Temple's bound with a proved gap for a 12-site piece of the triangular lattice in the Hubbard model

The sites, with one orbital each, lie on a triangular grid:

   1   2   3   4   5
 6       7       8   9
  10  11          12

The 16 nearest-neighbour bonds are 1–2–3–4–5, 8–9, 10–11, 1–6, 2–7, 3–7, 4–8, 5–8, 5–9, 6–10, 7–11, 8–12 and 9–12. The Hamiltonian is H = −t Σ hᵢⱼ + U Σ nᵢ↑nᵢ↓, where hᵢⱼ = Σσ (c†ᵢσ cⱼσ + h.c.) hops along a bond. Here t = −1 and U = 1, so energies are in units of |t|.

With six electrons and total spin 0, this finite lattice model has 15,730 multiplets, with energies E₀ ≤ E₁ ≤ …. We bound E₀ from both sides, using only products of the Hamiltonian with vectors.

Bounds are rounded outwards: lower ones (including Temple's ρ) down, and upper ones (the mean energies) up. Differences and percentages come from the printed numbers.

Temple's inequality says that a state with mean energy m and variance σ² gives E₀ ≥ m − σ²/(ρ − m), provided that m < ρ ≤ E₁. It follows from ⟨(H − E₀)(H − ρ)⟩ ≥ 0. A Ritz value for E₁ is an upper bound, so it can't serve as ρ. But the repulsion is positive, so no level Eⱼ falls as U grows, and at U = 0 all are known. The one-electron levels are −2, −1.9519, −1.5557, −1.2498, −1, −0.6739, −0.2042, 0.7050, 1, 1.4797, 2.4337 and 3.0170. Listing their occupations from the lowest up, the free singlets begin:

level | occupations | energy
E₀ | 222 | −11.0152
E₁ | 2211 | −10.7093
E₂ | 22101 | −10.4595
E₃ | 2202 | −10.4034
E₄ | 2121 | −10.3131
E₅ | 1221 | −10.2650
E₆ | 22011 | −10.1536
E₇ | 221001 | −10.1334
E₈ | 21201 | −10.0633

The free E₁ gives ρ = −10.710, but at U = 1 the best trial state has m = −10.350470, which is above it. So start from E₈ ≥ −10.064 and raise U in steps, with the start and the steps planned from the numerical low spectrum up to the final U. Eⱼ ≥ x means that at most j levels lie below x, so finding i of them in a window under x leaves at most j − i below the window, there and at all larger U. Residuals verify each value to 10⁻⁴ (0.7 s in all, without the planning).

U | known | eigenvalues found below that | conclusion
0.05 | E₈ ≥ −10.064 | −10.0924, −10.1097 | E₆ ≥ −10.110
0.15 | E₆ ≥ −10.110 | −10.1291, −10.18994 | E₄ ≥ −10.191
0.25 | E₄ ≥ −10.191 | −10.1955 | E₃ ≥ −10.196
0.4 | E₃ ≥ −10.196 | −10.2052 | E₂ ≥ −10.206
0.65 | E₂ ≥ −10.206 | −10.2342 | E₁ ≥ −10.235

So ρ = −10.235 is valid at U = 1, whereas such a chain from E₅ or E₆ is estimated to end near −10.44 or −10.34. The trial states are Lanczos vectors grown from the free ground singlet, which has Σ⟨nᵢ↑nᵢ↓⟩ = 2×0.036 + 2×0.049 + 0.081 + 0.105 + 0.134 + 2×0.029 + 0.096 + 0.060 + 0.095 = 0.799, and so m ≈ −11.0152 + 1×0.799. The tridiagonal matrix begins with −10.22, −4.81, −4.15, −1.31, 0.63 on its diagonal and 0.72, 2.66, 3.25, 4.90 beside it. Lehmann's bound is Temple's for the vector of the same Krylov space that makes it highest. Widths are shares of the 0.134 that m gains in all.

Lanczos steps | m ≥ E₀ | σ² | ρ − m | Temple | width | Lehmann | width
0 | −10.216 | 0.521 | −0.019 | no bound | – | no bound | –
1 | −10.3107 | 0.120 | 0.0757 | −11.90 | 1186% | −11.65 | 999%
2 | −10.3349 | 0.0514 | 0.0999 | −10.85 | 384% | −10.69 | 265%
3 | −10.3423 | 0.0257 | 0.1073 | −10.59 | 185% | −10.48 | 103%
4 | −10.345 | 0.0113 | 0.110 | −10.45 | 78% | −10.403 | 43%
6 | −10.348 | 0.00593 | 0.113 | −10.401 | 40% | −10.368 | 15%
8 | −10.3496 | 0.00251 | 0.1146 | −10.372 | 17% | −10.3572 | 5.7%
10 | −10.3501 | 0.000868 | 0.1151 | −10.3577 | 5.7% | −10.3530 | 2.2%
12 | −10.35033 | 0.000322 | 0.11533 | −10.3532 | 2.1% | −10.3514 | 0.80%
15 | −10.35042 | 0.000101 | 0.11542 | −10.35130 | 0.66% | −10.35069 | 0.20%
20 | −10.350470 | 0.000018 | 0.115470 | −10.35063 | 0.12% | −10.350514 | 0.033%

Taking E₀ ≈ −10.350470, after three steps the upper bound is off by 0.0082 and Temple's by 0.24. The inequality allows the admixed states to sit at ρ, 0.115 above E₀, while their typical excitation energy σ²/(m − E₀) is 0.0257/0.0082 ≈ 3.1. The numerical E₁ ≈ −10.021 in place of ρ would narrow Temple's last bracket by a factor of 2.85. Temple's last bound is −10.35063, and Lehmann's best gives −10.350514 ≤ E₀ ≤ −10.350470. This singlet is nondegenerate, with the next at least 0.115470 higher.